Barta bounds for the 1sσ level of FN¹⁵⁺ at R = 0.2

An electron in ℝ³ has H = −½Δ − 9/r_A − 7/r_B in atomic units, with A and B fixed 0.2 apart. With ξ = (r_A+r_B)/0.2 and η = (r_B−r_A)/0.2, 1sσ is f(ξ)g(η), where f has no node and g has no node. We enclose its energy E without any integral.

Bounds are rounded outwards (lower ones down, upper ones up). Gaps come from the printed bounds.

The atomic ψ = exp(−9r_A) has Hψ/ψ = −81/2 − 7/r_B, which has no floor. With both cusps, exp(−9r_A − 7r_B) has Hψ/ψ = −65 − 63cos θ, where AB subtends θ at the electron, so −128 ≤ E ≤ −2.

For E = −50p², 2r_Ar_B(H−E) acts on fg as the sum of
X = −(ξ²−1)∂² − 2ξ∂ + p²(ξ²−1) − 3.2ξ and Y = −(1−η²)∂² + 2η∂ + p²(1−η²) − 0.4η.
X's lowest eigenvalue α and Y's lowest β grow with p and cancel at 1sσ, so α + β ≥ 0 at some p proves E ≥ −50p². By Barta's inequality they lie within the ranges of Xf/f and Yg/g for positive trial functions.

From below, take p = 1.265, t = (ξ−1)/(ξ+1) in [0,1), and f = (ξ+1)^(0.27) e^(−1.265ξ)h(t). Then Xf/f has the term (2.53×1.27 − 3.2)ξ ≥ 0.0131, and the rest is −0.9531 − 0.0729t − [t(1−t)²h″ + (1 − 6.52t + 0.46t²)h′]/h. Put h = exp(∫v dt) with v = 0.01. That makes the rest
−0.9631 − 0.0078t − 0.0044t² − 0.0001t³,
which runs from −0.9631 at t = 0 to −0.9754 at 1. Adding the ξ term's 0.0131, α ≥ −0.963.
Put g = exp(∫v dη) with v = 0.25 + 0.53η − 0.09η². Then Yg/g = 1.6002 − 0.4η − 1.6002η² − (1−η²)(0.5925 + 0.085η + 0.2359η² − 0.0954η³ + 0.0081η⁴) + 2η(0.25 + 0.53η − 0.09η²)
= 1.0077 + 0.015η − 0.1836η² + 0.0004η³ + 0.2278η⁴ − 0.0954η⁵ + 0.0081η⁶,
whose turning and end values are 1.1400 at η = −1, 0.9695 at −0.57, 1.0080 at 0.04, 0.9665 at 0.78 and 0.9800 at 1. So β ≥ 0.966, α + β ≥ 0.003, and E ≥ −50(1.265)² ≥ −80.1. Here and below, coefficients are shown rounded, but each step and value uses the exact ones.

From above, take p = 1.248, and f = (ξ+1)^(0.28) e^(−1.248ξ)h(t). Then Xf/f has the term (2.496×1.28 − 3.2)ξ ≤ −0.00512, and the rest is −0.9789 − 0.0784t − [t(1−t)²h″ + (1 − 6.432t + 0.44t²)h′]/h. Put h = exp(∫v dt) with v = 0.01. That makes the rest
−0.9889 − 0.0142t − 0.0042t² − 0.0001t³,
which runs from −0.9889 at t = 0 to −1.0074 at 1. Adding the ξ term's −0.00512, α ≤ −0.994.
Put g = exp(∫v dη) with v = 0.29 + 0.49η − 0.09η². Then Yg/g = 1.5575 − 0.4η − 1.5575η² − (1−η²)(0.5741 + 0.1042η + 0.1879η² − 0.0882η³ + 0.0081η⁴) + 2η(0.29 + 0.49η − 0.09η²)
= 0.9834 + 0.0758η − 0.1913η² + 0.0124η³ + 0.1798η⁴ − 0.0882η⁵ + 0.0081η⁶,
whose turning and end values are 0.9800 at η = −1, 0.8913 at −0.70, 0.9913 at 0.22, 0.9748 at 0.81 and 0.9800 at 1. So β ≤ 0.992, α + β ≤ −0.002, and E ≤ −50(1.248)² ≤ −77.87.

At p = 1.265, α's floor −0.963 becomes −1.02 without the coefficient 0.01. At p = 1.265, β's floor 0.966 becomes 0.48 without the coefficient 0.25, −0.08 without the coefficient 0.53 and 0.917 without the coefficient −0.09. Without (ξ+1)^(0.27), Xf/f would fall like −0.67ξ and give no bound.

Tuning p and the polynomials in the two exponents, of the listed degrees in t and η, gives these bounds on E. It starts from a fit to the finite-difference results below. The slack is how far the floors lie under α and β at the true p.
degrees | lower | upper | gap/(−E) | slack under α, β | time
0, 0 | −155 | −64 | 115% | 0.06, 1 | 4 ms
0, 1 | −129 | −70 | 75% | 0.06, 1 | 40 ms
1, 2 | −80.6 | −76.8 | 4.8% | 0.0007, 0.06 | 90 ms
1, 3 | −79.4 | −78.1 | 1.6% | 0.0007, 0.02 | 90 ms
2, 4 | −78.98 | −78.68 | 0.38% | 1×10⁻⁵, 0.006 | 0.1 s
3, 6 | −78.836 | −78.817 | 0.024% | <10⁻⁶, 0.0003 | 90 ms
4, 8 | −78.82733 | −78.82635 | 0.0012% | <10⁻⁶, 2×10⁻⁵ | 0.1 s

Finite differences, uncertified, give E ≈ −78.8268 and α = −β ≈ −0.9749. At degree 3, the best Yg/g touches its floor at −0.58 (weight 0.43) and 0.70 (weight 0.57), the weights being the Lagrange multipliers of the search for the highest floor. As a distribution these have ⟨η⟩ = 0.15 and ⟨η²⟩ = 0.42, against the true 0.18 and 0.39.